Seven quantum particles joined as a network of 8 bonds: bounds from springs

Seven distinguishable particles of mass 1 move in the three-dimensional continuum at zero total momentum. They are bonded along 12, 23, 25, 26, 34, 37, 45, 67, and H = Σpᵢ²/2mᵢ + Σ_bonds v(r), with ħ = 1. Bound the ground-state energy E for v = −1/√r and v = r⁶.

Bounds are rounded outwards (lower ones down, upper ones up), and the constants in their formulas in the safe direction. Percentages come from the printed numbers.

If the kinetic energy is at least Σap², with each p conjugate to its bond, then E is at least the sum of the lowest levels e(a) of ap² + v. The naive split divides each particle's 1/2m equally among its bonds. Any springs kr²/2 on the bonds give a split that wastes nothing: if their ground state has ⟨r²⟩ = (3/2)D on a bond, then a = kD²/2 and p = Σₗ⟨rₗ·r⟩pₗ/⟨r²⟩ (optimized Hall–Post). In the tables D, a and e are rounded down in turn, and sums count each bond of a row. For k = 1 the normal modes' z = ω² solve (z − 1)(z − 3)(z⁴ − 12z³ + 48z² − 74z + 35) = 0, and are 0.8458, 1, 2.170, 3, 3.439, 5.545, so Σω = ΣD ≈ 9.334.
bonds | naive a | D | a
12 | 1/2 + 1/8 = 5/8 | 1.30296 | 0.84885
23 | 1/8 + 1/6 = 7/24 | 1.03966 | 0.54044
25, 26 | 1/8 + 1/4 = 3/8 | 1.13692 | 0.64629
34, 37 | 1/6 + 1/4 = 5/12 | 1.16211 | 0.67524
45, 67 | 1/4 + 1/4 = 1/2 | 1.19669 | 0.71603

For v = −1/√r, scaling gives e(a) ≥ −0.438042/a^(1/3). The best springs obey k ∝ 1/D^(5/4), solved by iteration (0.06 s) and rounded.
bond | naive e | e at k = 1 | tuned k | D | a | e
12 | −0.5124 | −0.4627 | 0.58 | 1.6822 | 0.8206 | −0.4679
23 | −0.6606 | −0.5378 | 1 | 1.0879 | 0.5917 | −0.5218
25 (×2) | −0.6075 | −0.5067 | 0.85 | 1.2411 | 0.6546 | −0.5045
34 (×2) | −0.5865 | −0.4994 | 0.82 | 1.2769 | 0.6684 | −0.5010
45 (×2) | −0.5519 | −0.4897 | 0.77 | 1.3440 | 0.6954 | −0.4945
Summing over bonds gives E ≥ −4.6648 (naive), −3.9921 (k = 1) and −3.9897 (tuned k). Parabolas α + 0.0306 kr²/2 that touch v lie above it, so envelope theory gives Σα + (3/2)Σω ≤ −5.4714 + 12.5066 × √0.0306, and E ≤ −3.2836. A Gaussian with variances sD has ⟨H⟩ ≤ 3.1267/s − 6.4425/s^(1/4), so E ≤ −3.8733 at s = 2.42. Write it as exp(−ρ²/4s). Any function of this hyperradius ρ sees at most −0.69483∇² − 13.035/√ρ in 18 dimensions, the operator that reproduces those terms, so E ≤ −3.8944.
Thus −3.9897 ≤ E ≤ −3.8944. Relative to the best upper bound, the three splits fall short by 20%, 2.5% and 2.4%, and the envelope misses by 16%. Tuning the springs closes 2% of the gap left at k = 1.

For v = r⁶, scaling gives e(a) ≥ 4.33859 a^(3/4). The best springs obey k ∝ D², solved by iteration (0.06 s) and rounded.
bond | naive e | e at k = 1 | tuned k | D | a | e
12 | 3.049 | 3.8368 | 1 | 1.31188 | 0.86051 | 3.8762
23 | 1.721 | 2.7346 | 0.77 | 1.14598 | 0.50560 | 2.6013
25 (×2) | 2.079 | 3.1272 | 0.86 | 1.22144 | 0.64152 | 3.1099
34 (×2) | 2.250 | 3.2317 | 0.89 | 1.23750 | 0.68147 | 3.2541
45 (×2) | 2.579 | 3.3771 | 0.92 | 1.25865 | 0.72873 | 3.4219
Summing over bonds gives E ≥ 18.586 (naive), 26.0434 (k = 1) and 26.0493 (tuned k). Parabolas α + 4.82 kr²/2 that touch v lie below it, so envelope theory gives Σα + (3/2)Σω ≥ −9.670 + 13.220 × √4.82, and E ≥ 19.353. A Gaussian with variances sD has ⟨H⟩ ≤ 3.3052/s + 1594.5 s³, so E ≤ 27.182 at s = 0.162. Functions of its hyperradius see at most −0.73449∇² + 0.20133 ρ⁶ in 18 dimensions, so E ≤ 26.853.
Thus 26.0493 ≤ E ≤ 26.853. Relative to the best upper bound, the three splits fall short by 31%, 3.0% and 3.0%, and the envelope misses by 28%. Tuning the springs closes under 1% of the gap left at k = 1.